Torsional levels of 3-fluoroanisole

Let φ be the C(on the substituted side)–C–O–C dihedral angle of 3-fluoroanisole (SMILES COc1cccc(F)c1). In cm⁻¹, on 2π-periodic functions,

H = −(d/dφ)F(d/dφ) + V, F = 1.06 + 0.07 cos φ + 0.12 cos 2φ,
V = 687 − 18 cos φ − 563 cos 2φ − 3 cos 3φ − 102 cos 4φ − cos 5φ.

V was fitted to MP2/def2-TZVP energies along a relaxed scan (rms error 10 cm⁻¹), and F to the inverse reduced moment of inertia; the rounded numbers define H. Let E₀ < E₁ < … be the levels whose states are even in φ. Bound the ground level E₀ and the spacings above it, and find what they prove about the shape of 3-fluoroanisole. All claims are about this model, not about experiment.

Bounds, including derived ones, the tabulated min U and any figure marked "at least", are rounded outwards (lower ones down, upper ones up). Percentages come from the printed numbers.

Between 0° and 180°, V peaks at 91° (1148.2). The well at 0° has V = 0.000 and V″ = 3954.00, so its harmonic quantum is √(2·1.25000·3954.00) = 99.423 and its harmonic ground level 49.712. The well at 180° has V = 44.000 and V″ = 3814.00, so its harmonic quantum is √(2·1.11000·3814.00) = 92.017 and its harmonic ground level 90.009.

For any S(φ), Barta's inequality with exp S gives E₀ ≥ min U, where U = V − (FS′)′ − FS′². A cosine series S makes U a polynomial in cos φ, whose minimum is checked by Sturm's theorem.

S = 19 cos φ gives U ≈ 506.5 − 5.3 cos φ − 392.0 cos 2φ + 6.7 cos 3φ − 91.2 cos 4φ − 1.0 cos 5φ, with the minima 23.8 at 0° and 22.9 at 180°.

S = 17.4 cos φ + 5.39 cos 2φ gives a U with the minima 48.586 at 7° and 48.618 at 180°.

S = 22.38228 cos φ + 5.4191 cos 2φ − 0.558235 cos 3φ gives a U with the minima 48.79321 at 0°, 48.79322 at 11° and 48.79324 at 180°.

cosines in S | best min U found | distance to the upper bound 48.795431, relative to the zero-point energy 48.8 | time
1 | 22.9 | 53% | 60 ms
2 | 48.58 | 0.44% | 90 ms
3 | 48.7932 | 0.0046% | 200 ms
4 | 48.795383 | 9.8×10⁻⁵% | 300 ms

Excited levels need another argument. Keep cos mφ for m ≤ M. Within the omitted waves H ≥ 0.93m², and only the first 5 of them couple back, so a finite matrix bounds every level from below. That floor passes E₁ only from m ≈ √(89.23/0.93) = 9.8. The upper ends are Ritz values, and the results after this table use M = 36.

M | E₀ | E₁ | time
6 | [−112, 88] | [−88, 131] | 9 ms
12 | [3, 51] | [31, 92] | 10 ms
18 | [48.723, 48.819] | [89.10, 89.27] | 20 ms
24 | [48.79535, 48.79549] | [89.23280, 89.23304] | 20 ms
30 | [48.795430, 48.795431] | [89.232939, 89.232941] | 30 ms
36 | [48.795430, 48.795431] | [89.232940, 89.232941] | 30 ms

In this table Barta's bound with 4 cosines is passed at M = 30. The lowest harmonic level, 49.712, is too high by at least 0.91.

With E₁ in [89.232940, 89.232941], the spacing E₁ − E₀ is 40.437 to 40.438. The same truncation works in the other sector, where the bounds are subtracted before rounding. Among sin mφ, the lowest level is 96.273 to 96.274 above E₀. E₀ is about 1099.4 below the lowest peak, at 91°.

Which levels belong to the well at 180°? A Ritz vector's residual, over the certified distance to the neighbouring levels, bounds the error in any probability (Davis–Kahan), here by 4×10⁻⁶. The weights from 91° to 180°, with its symmetric images, are:

level | energy | weight
E₀ | [48.795430, 48.795431] | ≤ 0.001
E₁ | [89.232940, 89.232941] | ≥ 0.999

So E₁ is the first of these levels to lie mostly in that range, and it is below the well's rim, 1148.2. That conformer of 3-fluoroanisole is 40.437 to 40.438 cm⁻¹ above the ground level. Against the well at 0°, the minima alone would say 44.00, and the harmonic levels 40.30.

Gaps and ratios use the printed bounds unless stated. Intermediate decimals and uncertified values are each rounded from full precision, but the harmonic levels and the differences between wells use the printed ones.